Do the singlet and triplet cross? 6 electrons in 5 orbitals of Zn(CH₃)₂ with its Zn–C2 and Zn–C6 bonds stretched to 2.80 Å, and a second shape

Zn(CH₃)₂, linear at the metal, with its Zn–C2 and Zn–C6 bonds stretched from 1.97 to 2.80 Å. Bond lengths in Å: C2–H4 1.10. We keep 6 electrons in 5 localized RHF/def2-SVP orbitals, and freeze the other 42. Filled in the mean field: 1 = σ(C2–H4), 2 = σ(Zn–C6), 3 = σ(Zn–C2). Empty: 4 = σ*(C2–Zn–C6), 5 = σ*(C2–H4).
H = Σ h_pq E_pq + ½ Σ (pq|rs) (E_pq E_rs − δ_qr E_ps), where E_pq = a†_p↑ a_q↑ + a†_p↓ a_q↓. It is defined by these rounded integrals, in millihartree, with h_pq = h_qp and (pq|rs) = (qp|rs) = (rs|pq). Any others are small, and are set to zero.
h11 = −2220, h22 = −1309, h33 = −1752, h44 = −1369, h55 = −1370, h12 = 14, h13 = −108, h14 = −13, h15 = −130, h23 = 16, h24 = 73, h25 = 7, h34 = −213, h35 = −41, h45 = −21
(11|11) = 687, (11|22) = 114, (11|33) = 344, (11|44) = 238, (11|55) = 628, (22|22) = 418, (22|33) = 163, (22|44) = 284, (22|55) = 114, (33|33) = 418, (33|44) = 284, (33|55) = 348, (44|44) = 293, (44|55) = 241, (55|55) = 627
(13|13) = 17, (14|14) = 11, (15|15) = 151, (23|23) = 8, (24|24) = 80, (34|34) = 80, (35|35) = 16, (45|45) = 10
(11|12) = −2, (11|13) = 14, (11|14) = −13, (11|15) = −2, (11|23) = −17, (11|24) = −37, (11|25) = −4, (11|34) = 113, (11|35) = 23, (22|12) = 2, (22|14) = 8, (22|15) = 7, (22|23) = −9, (22|24) = 80, (22|25) = 2, (22|34) = −48, (22|45) = 5, (33|12) = −5, (33|13) = 21, (33|14) = 11, (33|15) = 66, (33|23) = −9, (33|24) = −48, (33|34) = 80, (33|35) = 5, (33|45) = −2, (44|13) = 9, (44|14) = 7, (44|15) = 43, (44|23) = −7, (44|24) = 16, (44|34) = 16, (55|12) = −2, (55|13) = 9, (55|14) = −13, (55|15) = −6, (55|23) = −18, (55|24) = −37, (55|25) = −3, (55|34) = 117, (55|35) = 16, (55|45) = −4
(12|13) = −2, (12|14) = −2, (12|15) = −2, (12|24) = 3, (12|35) = −2, (13|14) = 12, (13|15) = 10, (13|23) = −2, (13|24) = −2, (13|25) = −2, (13|34) = 9, (13|35) = 12, (13|45) = 10, (14|15) = 4, (14|35) = 9, (14|45) = 8, (15|23) = −7, (15|24) = −8, (15|34) = 38, (15|35) = −6, (15|45) = −8, (23|24) = −16, (23|34) = −16, (24|25) = 2, (24|34) = −12, (24|45) = 2, (25|35) = −2, (25|45) = −2, (34|35) = 2, (34|45) = −3, (35|45) = 12

H′ is for the same electrons at another shape. Zn(CH₃)₂, linear at the metal, with its Zn–C2 and Zn–C6 bonds stretched from 1.97 to 3.40 Å. Bond lengths in Å: C2–H4 1.10. We keep 6 electrons in 5 localized RHF/def2-SVP orbitals, and freeze the other 42. Filled in the mean field: 1 = σ(C2–H4), 2 = σ(C2–Zn–C6), 3 = σ′(C2–Zn–C6). Empty: 4 = σ*(C2–Zn–C6), 5 = σ*(C2–H4).
H′ has the same form, plus the constant −485 for the change in the energy of the nuclei and frozen electrons:
h11 = −2163, h22 = −1291, h33 = −1346, h44 = −1293, h55 = −1296, h12 = −14, h13 = −34, h14 = −16, h15 = −116, h23 = −200, h24 = −88, h25 = −12, h34 = −255, h35 = −26, h45 = −20
(11|11) = 691, (11|22) = 180, (11|33) = 240, (11|44) = 239, (11|55) = 628, (22|22) = 250, (22|33) = 226, (22|44) = 238, (22|55) = 178, (33|33) = 279, (33|44) = 271, (33|55) = 239, (44|44) = 281, (44|55) = 239, (55|55) = 626
(12|12) = 6, (13|13) = 14, (14|14) = 13, (15|15) = 149, (23|23) = 88, (24|24) = 67, (25|25) = 4, (34|34) = 124, (35|35) = 11, (45|45) = 12
(11|12) = −8, (11|13) = −6, (11|14) = −8, (11|15) = 3, (11|23) = 104, (11|24) = 58, (11|25) = 11, (11|34) = 134, (11|35) = 21, (22|12) = 5, (22|13) = 8, (22|14) = 7, (22|15) = 21, (22|24) = −23, (33|12) = 6, (33|13) = 10, (33|14) = 9, (33|15) = 40, (33|24) = 48, (33|35) = −2, (44|12) = 5, (44|13) = 8, (44|14) = 8, (44|15) = 45, (44|24) = 33, (44|35) = −3, (55|12) = −9, (55|13) = −8, (55|14) = −9, (55|15) = −5, (55|23) = 103, (55|24) = 58, (55|25) = 7, (55|34) = 134, (55|35) = 15, (55|45) = −4
(12|13) = 9, (12|14) = 8, (12|15) = 8, (12|23) = 3, (12|25) = 2, (12|34) = 2, (12|35) = 4, (12|45) = 5, (13|14) = 14, (13|15) = 14, (13|23) = 7, (13|25) = 4, (13|34) = 7, (13|35) = 7, (13|45) = 8, (14|15) = 8, (14|23) = 4, (14|24) = 2, (14|25) = 5, (14|34) = 3, (14|35) = 7, (14|45) = 9, (15|23) = 24, (15|24) = 20, (15|25) = −8, (15|34) = 36, (15|35) = −11, (15|45) = −9, (23|34) = 91, (23|35) = 2, (23|45) = −4, (24|35) = −2, (25|34) = −2, (25|35) = 7, (25|45) = 7, (34|35) = 2, (34|45) = −6, (35|45) = 11

Do the lowest singlet and triplet levels change places between the two shapes? Prove the answer. The answer is for these Hamiltonians, not the real molecule. The exact low levels and their states were computed first, by diagonalization. No proof relies on them, but they were used to pose the problem, and help to choose where to start. A ket such as |22ud0⟩ is the normalized, spin-adapted configuration with those occupations n1, n2, …, where u and d are single electrons that raise and lower the running spin by ½ (Condon–Shortley phases, creators in orbital order). Numbers are shown rounded, so 0.00 need not be exactly zero, and bounds are rounded outwards. Any number whose inputs aren't all shown comes from unrounded values, and a list of the lowest or largest may stop within a tie.

Setting up
¹E₁ ≤ ¹E₂ ≤ … are the levels of H on the 50 singlet configurations of 6 electrons.
Measure energies from ⟨22200|H|22200⟩ = 2h11 + 2h22 + 2h33 + (11|11) + (22|22) + (33|33) + 4(11|22) + 4(11|33) + 4(22|33) − 2(13|13) − 2(23|23) = −2·2220 − 2·1309 − 2·1752 + 687 + 418 + 418 + 4·114 + 4·344 + 4·163 − 2·17 − 2·8 = −6605. The mean field of |22200⟩, F_pq = h_pq + Σ_r n_r [(pq|rr) − ½(pr|rq)], has F11 = −634, F22 = −345, F33 = −345, F44 = 72, F55 = 643, F13 = −73, F23 = −34 and F45 = −23, with the rest at most 6 in size.
The lowest diagonal energies:
  |22200⟩ at 0
  ⟨22ud0|H|22ud0⟩ = F44 − F33 − (33|44) + 2(34|34) = 72 + 345 − 284 + 2·80 = 293 (σ(Zn–C2) → σ*(C2–Zn–C6))
  |2u2d0⟩ at 293
³E₁ ≤ ³E₂ ≤ … are the levels of H on the 45 triplet configurations of 6 electrons.
The lowest diagonal energies:
  ⟨22uu0|H|22uu0⟩ = F44 − F33 − (33|44) = 72 + 345 − 284 = 133
  |2u2u0⟩ at 133, |2uu20⟩ at 306
¹E′₁ ≤ ¹E′₂ ≤ … are the levels of H′ on the 50 singlet configurations of 6 electrons. In the working for a level of H′, every H and integral refers to H′. The mean field of |22200⟩ in H′ has F11 = −652, F22 = −323, F33 = −237, F44 = −1, F55 = 630, F12 = −12, F13 = −17 and F45 = −30, with the rest at most 2 in size.
The lowest diagonal energies:
  |22200⟩ at 108
  ⟨22020|H′|22020⟩ = 108 + 2F44 − 2F33 + (33|33) + (44|44) − 4(33|44) + 2(34|34) = 108 − 2 + 2·237 + 279 + 281 − 4·271 + 2·124 = 304 (σ′² → σ*(C2–Zn–C6)²)
  |22ud0⟩ at 321, |2u2d0⟩ at 326
³E′₁ ≤ ³E′₂ ≤ … are the levels of H′ on the 45 triplet configurations of 6 electrons.
The lowest diagonal energies:
  ⟨22uu0|H′|22uu0⟩ = 108 + F44 − F33 − (33|44) = 108 − 1 + 237 − 271 = 73 (σ′ → σ*(C2–Zn–C6))
  |2u2u0⟩ at 192, |2uu20⟩ at 258, |u22u0⟩ at 520, |u2u20⟩ at 619

Second-order estimates
A configuration with coupling r that lies Δ higher should lower a state by the gain √(Δ²/4 + r²) − Δ/2 ≈ r²/Δ. Summed gains steer the work but prove nothing:
  ¹E₁ from |22200⟩: 0 − 14 for |02202⟩ (r = 151, Δ = 1658) − 11 for |22020⟩ (r = 80, Δ = 569) − 17 for the rest = −42
  ³E₁ from |22uu0⟩: 133 − 41 for |2u2u0⟩ (r = 41, Δ = 0) − 13.66 for |02uu2⟩ (r = 151, Δ = 1656) − 27.8 for the rest = 51
  ¹E′₁ from |22200⟩: 108 − 60 for |22020⟩ (r = 124, Δ = 196) − 13 for |02202⟩ (r = 149, Δ = 1667) − 19 for the rest = 16
  ³E′₁ from |22uu0⟩: 73 − 28.5 for |2uu20⟩ (r = 78, Δ = 185) − 13 for |02uu2⟩ (r = 149, Δ = 1667) − 4.4 for the rest = 27

So try to prove ³E₁ − ¹E₁ > 0, which takes a lower bound on ³E₁ and an upper bound on ¹E₁.

A trial state for ¹E₁
Let ψ be the normalized lowest state in a trial space of selected configurations, with the mean μ (an upper bound), the residual r = (H − μ)ψ and the variance σ² = |r|². Select |22200⟩. Then μ = 0.0 and σ² = 41400.

A lower bound on ³E₁
The bootstrap bounds an operator from below by writing it, at fixed electron number and spin, as a constant plus spin-summed squares |O|² = O†O of combinations of aa, a†a† or a†a (the P, Q and G conditions). Its certificates are checked exactly but not printed. The bootstrap of H itself gives ³E₁ ≥ 46.3. In |22uu0⟩ the squares add up to 86.7, with 63 from densities, 12 from spin densities, 4 from hole pairs and the rest from electron pairs. That includes 31 from 54|(n2 − 2) − 0.9n5 − 0.9(n1 − 2) − 0.7E_15 + 0.4E_32 + 0.5 + …|² and 17 from 35|E_45 − E_15 + 0.9(n1 − 2) + 0.8n5 + 0.6E_31 + …|².

Hence ³E₁ − ¹E₁ ≥ 46.3 + 0 = 46.3, which is above 0. At the first shape the singlet is lower.

So try to prove ³E′₁ − ¹E′₁ > 0, which takes a lower bound on ³E′₁ and an upper bound on ¹E′₁.

A trial state for ¹E′₁
Select |22200⟩. Then μ = 108.0 and σ² = 48700. Each addition cancels its share of σ², but brings new residuals.
Candidates to add:
  |22020⟩: r = 124, Δ = 196, gain 60, share 32%
  |20220⟩ (σ(C2–Zn–C6)² → σ*(C2–Zn–C6)²): r = 67, Δ = 357, gain 12, share 9%
  |u2udd⟩: r = 50, Δ = 1039.5, gain 2.4, share 5%
  |02202⟩ (σ(C2–H4)² → σ*(C2–H4)²): r = 149, Δ = 1667, gain 13, share 46%
This step's goal is to bring the upper bound on ¹E′₁ below 19.6. Steps of up to five configurations, from a longer list, were tried, but the best of each size falls short of that, so settle for a smaller one. Add |22020⟩, |20220⟩ and |02202⟩, the best three of these for μ. Then μ = 36.11 and σ² = 11200.
Candidates to add:
  |2u2d0⟩ (σ(C2–Zn–C6) → σ*(C2–Zn–C6)): r = 0.402·128.7 − 0.060·82 + 0.91·2.8 = 49.4, Δ = 290, gain 8.2, share 22%
  |u2dud⟩: r = −0.91·43 + 0.40·20 + 0.078·20 = −30, Δ = 866, gain 1.0, share 8%
  |ud2ud⟩: r = −0.91·25 + 0.078·10 + 0.060·10 = −21.4, Δ = 946, gain 0.48, share 4%
  |02022⟩ (σ(C2–H4)² σ′² → σ*(C2–Zn–C6)² σ*(C2–H4)²): r = −0.4018·149 − 0.078·124 = −69.5, Δ = 1935, gain 2.5, share 43%
This step's goal is to bring the upper bound on ¹E′₁ below 23.5. Steps of one configuration were tried first, but the best falls short of that. Add |2u2d0⟩ and |02022⟩, the best two of these for μ. Then μ = 21.8 and σ² = 4800.

A lower bound on ³E′₁
The bootstrap of H′ itself gives ³E′₁ ≥ 26.7. Below, S_pq = ½ a†_p σ a_q is a spin density. In |22uu0⟩ the squares add up to 46.3, with 20 from densities, 12 from spin densities, 11 from hole pairs and the rest from electron pairs. That includes 12 from 69|E_15 + E_34 + 0.9n5 + 0.9(n1 − 2) + 0.4E_32 + …|² and 11 from 726|S_15 + 0.2S_55 + 0.2S_11 − 0.09S_51 + …|².

Hence ³E′₁ − ¹E′₁ ≥ 26.7 − 21.8 = 4.9, which is above 0. At the second shape the singlet is lower. So their order is the same at both shapes, which proves nothing in between.